Building the Kantorovich potential of four atoms on 11 sites of a face-centred cubic lattice

A finite lattice model has four atoms, at most one per site. With coordinates in units of 1/√2, the sites are A (1,1,0), B (0,2,0), C (1,0,1), D (0,1,1), E (2,1,1), F (1,2,1), G (2,3,1), H (1,1,2), J (0,2,2), K (2,2,2), L (1,3,2). The soft-core pair energy 200/(1 + r⁶/8) is rounded to w = 178, 100, 46, 22, 12 at squared distances r² = 1, 2, 3, 4, 5. The mean occupations are ρ = A 0.4, B 0.2, C 0.2, D 0.4, E 0.4, F 0.9, G 0.2, H 0.5, J 0.3, K 0.3, L 0.2. A plan is a mixture of configurations (lists of occupied sites) with these means, and V is the least mean repulsion of any plan. No quantum state with these occupations has less.

The pair energies are
    B   C   D   E   F   G   H   J   K   L
A 178 178 178 178 178  46 100  46  46  22
B      46 178  46 178  46  46 100  22  46
C         178 178 100  12 178  46  46  12
D             100 178  22 178 178  46  46
E                 178 100 178  46 178  46
F                     178 178 178 178 178
G                          46  46 178 178
H                             178 178 100
J                                 100 178
K                                     178

Given any potential u on the sites, call a configuration's repulsion minus its sum of u its net energy. If c is the lowest of the 330 net energies, averaging gives V ≥ c + Σ u_i ρ_i. Start from the Hartree potential Σ_{j≠i} w_ij ρ_j, rounded: u = A 465, B 408, C 434, D 512, E 502, F 536, G 365, H 523, J 461, K 472, L 410. The lowest is BCJK, with c = 360 − 408 − 434 − 461 − 472 = −1415, so V ≥ −1415 + 1938.8 = 523.8.

If every lowest configuration has at most k atoms in a set S, but ρ(S) > k, raising u on S by δ gains δ(ρ(S) − k), until a fuller configuration ties. Each step scans many sets for an S with a large gain. It lists the configurations that are lowest, then one that ties with them soonest and its present net energy. A site written twice counts double, and is raised by 2δ.
1. S = F has ρ = 0.9 but gets none from BCJK. BCFK has 1 there, at 570 − 408 − 434 − 536 − 472 = −1280, so δ = 135. Now u = (465, 408, 434, 512, 502, 671, 365, 523, 461, 472, 410), c = −1415, V ≥ 645.3.
2. S = ADFH has ρ = 2.2 but gets at most 1 from BCFK, BCJK. DEFL has 2 there, at 726 − 512 − 502 − 671 − 410 = −1369, so δ = 46. Now u = (511, 408, 434, 558, 502, 717, 365, 569, 461, 472, 410), c = −1461, V ≥ 700.5.
3. S = ABCDEFHJ has ρ = 3.3 but gets 3 from BCFK, DEFL. BCFH has 4 there, at 726 − 408 − 434 − 717 − 569 = −1402, so δ = 59. Now u = (570, 467, 493, 617, 561, 776, 365, 628, 520, 472, 410), c = −1638, V ≥ 718.2.
4. S = EGHK has ρ = 1.4 but gets 1 from BCFH, BCFK, DEFL. BEFH has 2 there, at 804 − 467 − 561 − 776 − 628 = −1628, so δ = 10. Now u = (570, 467, 493, 617, 571, 776, 375, 638, 520, 482, 410), c = −1648, V ≥ 722.2.
5. S = DGHK has ρ = 1.4 but gets 1 from BCFH, BCFK, BEFH, DEFL. CDFK has 2 there, at 726 − 493 − 617 − 776 − 482 = −1642, so δ = 6. Now u = (570, 467, 493, 623, 571, 776, 381, 644, 520, 488, 410), c = −1654, V ≥ 724.6.
6. S = EFGJK has ρ = 2.1 but gets at most 2 from BCFH, BCFK, BEFH, CDFK, DEFL. CEFJ has 3 there, at 726 − 493 − 571 − 776 − 520 = −1634, so δ = 20. Now u = (570, 467, 493, 623, 591, 796, 401, 644, 540, 508, 410), c = −1694, V ≥ 726.6.
7. S = FG has ρ = 1.1 but gets 1 from BCFK, BEFH, CDFK, CEFJ, DEFL. AFGH has 2 there, at 726 − 570 − 796 − 401 − 644 = −1685, so δ = 9. Now u = (570, 467, 493, 623, 591, 805, 410, 644, 540, 508, 410), c = −1703, V ≥ 727.5.
8. S = FHJKL has ρ = 2.2 but gets 2 from AFGH, BCFK, BEFH, CDFK, CEFJ, DEFL. AFHJ has 3 there, at 858 − 570 − 805 − 644 − 540 = −1701, so δ = 2. Now u = (570, 467, 493, 623, 591, 807, 410, 646, 542, 510, 412), c = −1707, V ≥ 727.9.
9. S = ABDEGJK has ρ = 2.2 but gets 2 from AFGH, AFHJ, BCFK, BEFH, CDFK, CEFJ, DEFL. ADFK has 3 there, at 804 − 570 − 623 − 807 − 510 = −1706, so δ = 1. Now u = (571, 468, 493, 624, 592, 807, 411, 646, 543, 511, 412), c = −1709, V ≥ 728.1.
10. S = EFGHJKKL has ρ = 3.1 but gets 3 from ADFK, AEFJ, AFGH, AFHJ, AGHJ, BCFK, BEFH, CDFK, CEFJ, DEFL. AFJK has 4 there, at 726 − 571 − 807 − 543 − 511 = −1706, so δ = 3. Now u = (571, 468, 493, 624, 595, 810, 414, 649, 546, 517, 415), c = −1718, V ≥ 728.4.

The lowest configurations can now be mixed into ρ, and such a plan attains the bound:
probability | configuration | repulsion | sum of u
0.2 | BEFH | 46 + 178 + 46 + 178 + 178 + 178 = 804 | 2522
0.2 | DEFL | 100 + 178 + 46 + 178 + 46 + 178 = 726 | 2444
0.1 | ADFK | 178 + 178 + 46 + 178 + 46 + 178 = 804 | 2522
0.1 | AFGH | 178 + 46 + 100 + 178 + 178 + 46 = 726 | 2444
0.1 | AFHJ | 178 + 100 + 46 + 178 + 178 + 178 = 858 | 2576
0.1 | AGHJ | 46 + 100 + 46 + 46 + 46 + 178 = 462 | 2180
0.1 | CDFK | 178 + 100 + 46 + 178 + 46 + 178 = 726 | 2444
0.1 | CFJK | 100 + 46 + 46 + 178 + 178 + 100 = 648 | 2366
Hence V = 0.2·804 + 0.2·726 + 0.1·804 + 0.1·726 + 0.1·858 + 0.1·462 + 0.1·726 + 0.1·648 = 728.4, which is 241.22 below the mean field, Σ_{i<j} w_ij ρ_i ρ_j = 969.62. Relative to that 241.22, the gap was 85% initially, 12% after step 2, 1.6% after step 5, 0.21% after step 8 and 0.12% after step 9.